How strongly is ¹H–¹³²Xe bound?

Let ρ = r/(3.8 Å) > 0 be the scaled separation in ¹H–¹³²Xe, and u = 1/ρ. At rotational quantum number J, in cm⁻¹,

H = −B d²/dρ² + BJ(J + 1)u² + V, B = 1.167, V = −67.7u⁶ − 99.6u⁸ + 120u¹⁰.

B belongs to the reduced mass 1 daltons. V was fitted to counterpoise-corrected CCSD(T) energies in a diffuse triple-zeta basis from 3.3 to 8.6 Å (rms error 4% of the depth), so its coefficients are not the true long-range constants. The rounded numbers define H, whose continuum starts at 0.

Bound the lowest energy E at J = 0, and find the highest J at which H has a negative eigenvalue. All claims are about this model, not about experiment.

Bounds, including the tabulated min U and any figure marked "at least" or "at most", are rounded outwards (lower ones down, upper ones up). The percentages below come from the printed numbers.

V is lowest at u = 1.0009 (r = 3.796 Å), so E ≥ −47.31. The harmonic quantum there is 87.03. For any W(u), H = B(−d/dρ + W)(d/dρ + W) + U at J = 0, with U = V − 1.167(W² + u² dW/du), so E ≥ min U. The wall 120u¹⁰ keeps U bounded below only if W has degree at most 5, with a top coefficient of at most 10.2 in size. With a constant and one power, the bounds and their slack (the distance to the best upper bound below, −14.60397) are:

W | min U | slack/zero-point energy (32.7)
5.8 − 6u | −41 | 81%
5.3 − 6u² | −34 | 59%
4.8 − 6u³ | −29 | 44%
4.37 − 6.6u⁴ | −22.4 | 24%
3.88 − 6.7u⁵ | −17.6 | 9.2%

The best of these has U ≈ −17.568 + 60.675u⁵ − 28.606u⁶ − 99.600u⁸ + 67.613u¹⁰, with minima −17.57 at u = 0 and −17.56 at u = 0.99. Each row below adds the power for which the search found the highest bound (the time is for its last solution alone):

added | W | min U | slack | time
u³ | 3.158 + 3.222u³ − 9.608u⁵ | −14.72 | 0.35% | 200 ms
u² | 3.5187 − 2.0814u² + 5.4668u³ − 10.1389u⁵ | −14.646 | 0.13% | 500 ms
u⁴ | 3.5422 − 2.3176u² + 5.889u³ − 0.2512u⁴ − 10.0979u⁵ | −14.643 | 0.12% | 200 ms
u | 2.78997 + 5.556964u − 16.1854754u² + 21.495666u³ − 8.3011754u⁴ − 8.593767u⁵ | −14.60412 | 0.00046% | 200 ms

From above, ρ^31 exp(−26.5ρ) has ⟨uⁿ⟩ = 53ⁿ(62 − n)!/62!. Its kinetic energy is 13.43 and ⟨V⟩ = −33.90 − 45.49 + 53.79, so E ≤ −12.1. With the same exponential, Ritz's method gives −14.26 with ρ^30 to ρ^33, −14.578 with ρ^28 to ρ^37, −14.60396 with ρ^21 to ρ^50 and −14.60397 with ρ^11 to ρ^70. The dissociation energy of ¹H–¹³²Xe thus lies in [14.60397, 14.60412] cm⁻¹, at least 30.8% of the well's depth. The harmonic level, min V plus half the quantum or −3.795, is too high by at least 10.

Rotation unbinds the pair once 1.167J(J + 1) + U/u² ≥ 0 everywhere. With W = 0, V/u² ≥ −49.0, which rules out J ≥ 6. With W = 3.97u − 7.5u⁵,

U/u² ≈ −23.03 + 45.56u⁴ − 99.60u⁶ + 54.36u⁸ ≥ −23.09,

and 1.167·4·5 = 23.34 rules out J ≥ 4. At J = 3, 60 powers of ρ give an energy of at most −4.64. So the last bound rotational level of ¹H–¹³²Xe has J = 3.

Gaps and ratios use the printed bounds unless stated. Intermediate decimals and uncertified values are each rounded from full precision, but the harmonic level uses the printed min V and quantum. The final lower bound is that of the W with 6 adjustable terms.